A Landau-level droplet of five spin-polarized fermions at L = 28 with dipolar repulsion: bounds from smaller clusters

Five spin-polarized fermions in the plane are restricted to one Landau level, with orbitals of angular momentum 0, 1, 2, … and total angular momentum L = 28, which leaves 141 states. A pair of relative angular momentum m (odd) has the energy V_m = 2(2m − 3)!!/(2m)!!, which is 1/r³ in the lowest level, scaled. Bound the least interaction energy E.

Bounds are rounded outwards (lower ones down, upper ones up), the certificate's constant down, and the first term of each S(x) up. Gaps come from the printed numbers.

The energy is Σ V_m n_m, where n_m ≥ 0 is the mean number of pairs with that m, so conditions on the n_m bound it from below. The m of the 10 pairs sum to 5/2 times the part of L that isn't in the centre of mass, so Σ m n_m ≤ 5·28/2 = 70, a mean m ≤ 7. The optimum, on the convex hull of V_m, is n₇ = 10, with V₇ = 33/1024, so E ≥ 10·(33/1024) → 0.32.

The guiding-centre structure factor at wave number √x is a mean square. Averaged over directions, that says S(x) = 2.5 exp(x/2) + Σ n_m L_m(x) ≥ 0, with Laguerre's L_m. With the first term rounded up, that optimum has S(0.5) ≈ 3.22 + 10·(−0.518) ≈ −2.0. Imposing it at 19 points up to x = 5 gives 0.51, at n₃ ≈ 1.10, n₅ ≈ 6.33, n₁₃ ≈ 1.73 and n₁₅ ≈ 0.839 (rounded afterwards). The rounded certificate is V_m ≥ 0.2007 − 0.014 m + 0.081 L_m(0.5) + 0.075 L_m(0.6) for m = 1, 3, …, 27, so E ≥ 10·0.2007 − 0.014·70 − 0.081·3.22 − 0.075·3.38 ≥ 0.51.

Clusters give another bound. Let e_k(M) be the least energy of k particles with angular momentum M. Any k of the five have the same energy per pair as the whole, and a mean internal M ≤ 28(k − 1)/4, so the lower convex hull of e_k over all M ≤ 28 bounds that energy. Only M near the mean are listed, but the hull also takes in the others, bounded by diagonalization or by the hull for k − 1.
k = 3, mean M ≤ 14: for M = 9 to 19, e₃ ≥ 0.252, 0.252, 0.2473, 0.1508, 0.1508, 0.1508, 0.1009, 0.1009, 0.1009, 0.0739, 0.0739. The hull rests on M = 12 and 15, so E ≥ (10/3)·[(1/3)·0.1508 + (2/3)·0.1009] ≥ 0.39.
k = 4, mean M ≤ 21: for M = 16 to 26, e₄ ≥ 0.914, 0.914, 0.4062, 0.4062, 0.3938, 0.3708, 0.2854, 0.2854, 0.2782, 0.2782, 0.2098. The hull rests on M = 18 and 22, so E ≥ (10/6)·[(1/4)·0.4062 + (3/4)·0.2854] ≥ 0.52.

From above, the best single configuration, in the orbitals 0, 5, 6, 8, 9, has n₁, n₃, …, n₁₅ ≈ 1.45, 2.85, 1.85, 0.74, 0.55, 0.88, 0.85, 0.48 and, from all its unrounded n_m, E ≤ 1.98. Diagonalization gives 0.46, 3.35, 1.73, 0.95, 0.71, 0.81, 0.97, 0.64 and E ≤ 1.06.
bound | largest matrix | E ≥ | gap/1.06 | time
pairs | 1 | 0.32 | 70% | –
pairs and S(x) | 1 | 0.51 | 52% | 8 ms
k = 3 | 30 | 0.39 | 63% | 20 ms
k = 4 | 136 | 0.52 | 51% | 40 ms

For L = 25 to 30, the best of these methods, rerun at each L, put E in [0.63, 1.08], [0.60, 1.08], [0.56, 1.06], [0.52, 1.06], [0.48, 1.05], [0.45, 0.58].